Is there a gap in a qubit chain with the move 010 ↔ 100?

Each site of an infinite chain has the states |0⟩, |1⟩, and H = Σhᵢ, where hᵢ acts on 3 consecutive sites as P₁ + 2P₂, with orthogonal projectors on
P₁: |010⟩ − |100⟩
P₂: |110⟩
Bound Δ, the infimum of the positive spectrum over all finite defects and domain walls between zero-energy states.

Lower bounds on the levels εₘ are rounded down.

The moves conserve the count N(1). Up to period 3, the repeating patterns on which no term acts are 0 and 1.

On 4 sites, h₁+h₂ splits the strings on which it acts into connected classes:
0010 0100 1000: [[1,−1,0], [−1,2,−1], [0,−1,1]]/2, eigenvalues 0, 1/2, 3/2
0101 1001: [[1,−1], [−1,1]]/2, eigenvalues 0, 1
0110 (and 2 more with this spectrum): 2
1010 1100: [[1,−1], [−1,5]]/2, characteristic polynomial x² − 3x + 1, eigenvalues (3 − √5)/2, (3 + √5)/2

On 5 sites, h₁+h₂+h₃ has these classes:
00010 00100 01000 10000: [[1,−1,0,0], [−1,2,−1,0], [0,−1,2,−1], [0,0,−1,1]]/2, characteristic polynomial x(x − 1)(2x² − 4x + 1), eigenvalues 0, (2 − √2)/2, 1, (2 + √2)/2
00101 01001 10001: [[1,−1,0], [−1,2,−1], [0,−1,1]]/2, eigenvalues 0, 1/2, 3/2
00110 (and 6 more with this spectrum): 2
01010 01100 10010 10100 11000: [[2,−1,−1,0,0], [−1,5,0,0,0], [−1,0,2,−1,0], [0,0,−1,2,−1], [0,0,0,−1,5]]/2, characteristic polynomial (4x² − 14x + 9)(4x³ − 18x² + 21x − 4), eigenvalues 0.236, (7 − √13)/4, 1.58, (7 + √13)/4, …
01011 10011: [[1,−1], [−1,1]]/2, eigenvalues 0, 1
10101 11001: [[1,−1], [−1,5]]/2, characteristic polynomial x² − 3x + 1, eigenvalues (3 − √5)/2, (3 + √5)/2
11010 11100: [[5,−1], [−1,5]]/2, eigenvalues 2, 3

Lower bounds. Let εₘ be the least nonzero level of m consecutive terms with open ends. Terms more than 2 apart commute, so their products are ≥ 0, and ‖h‖ ≤ 2. Squaring the block and adding its translates, as Knabe did, then gives Δ ≥ (mεₘ − 2² × 2)/(m − 2), which no length below makes positive. A semidefinite program also looks for a γ for which H² − γH splits into positive m-term pieces and positive distant products, so Δ ≥ γ.
m | largest matrix | εₘ ≥ | in the class of | unknowns in the program | γ | seconds
3 | 5 | 0.2355 | 01010 | 10 | fails (≈ −0.011) | 0.03
4 | 9 | 0.1593 | 001010 | 38 | none | 0.04
5 | 14 | 0.1148 | 0001010 | 123 | none | 0.08
6 | 28 | 0.0865 | 00001010 | 396 | none | 0.2
7 | 48 | 0.0675 | 000001010 | – | not run | 0.1
8 | 90 | 0.0542 | 0000001010 | – | not run | 0.2
9 | 165 | 0.0444 | 00000001010 | – | not run | 0.4

Upper bounds. H maps a finite defect in such patterns only to other shapes and positions of it, and any positive level among these is at least Δ (z is the Bloch phase per step, tried at ±1). A search of hundreds of defects for low levels gave these examples:
- …111 00110 111… and …111 010110 111… form a closed class, which stays in place. On it 2H = [[9,−1], [−1,9]]. Here the lowest level is 4.
- …111 00 111… and …111 010 111… form a closed class, which stays in place. On it 2H = [[5,−1], [−1,5]]. Here the lowest level is 2.
- …000 1 000… only hops, in steps of 1. On it 2H = 2 − z − z⁻¹. Its rank is 0 at z = 1 but 1 at z = −1. So a band rises continuously from zero, as about 0.50 times the squared change in wave number.

Hence Δ = 0, and no block of any length could give a positive bound.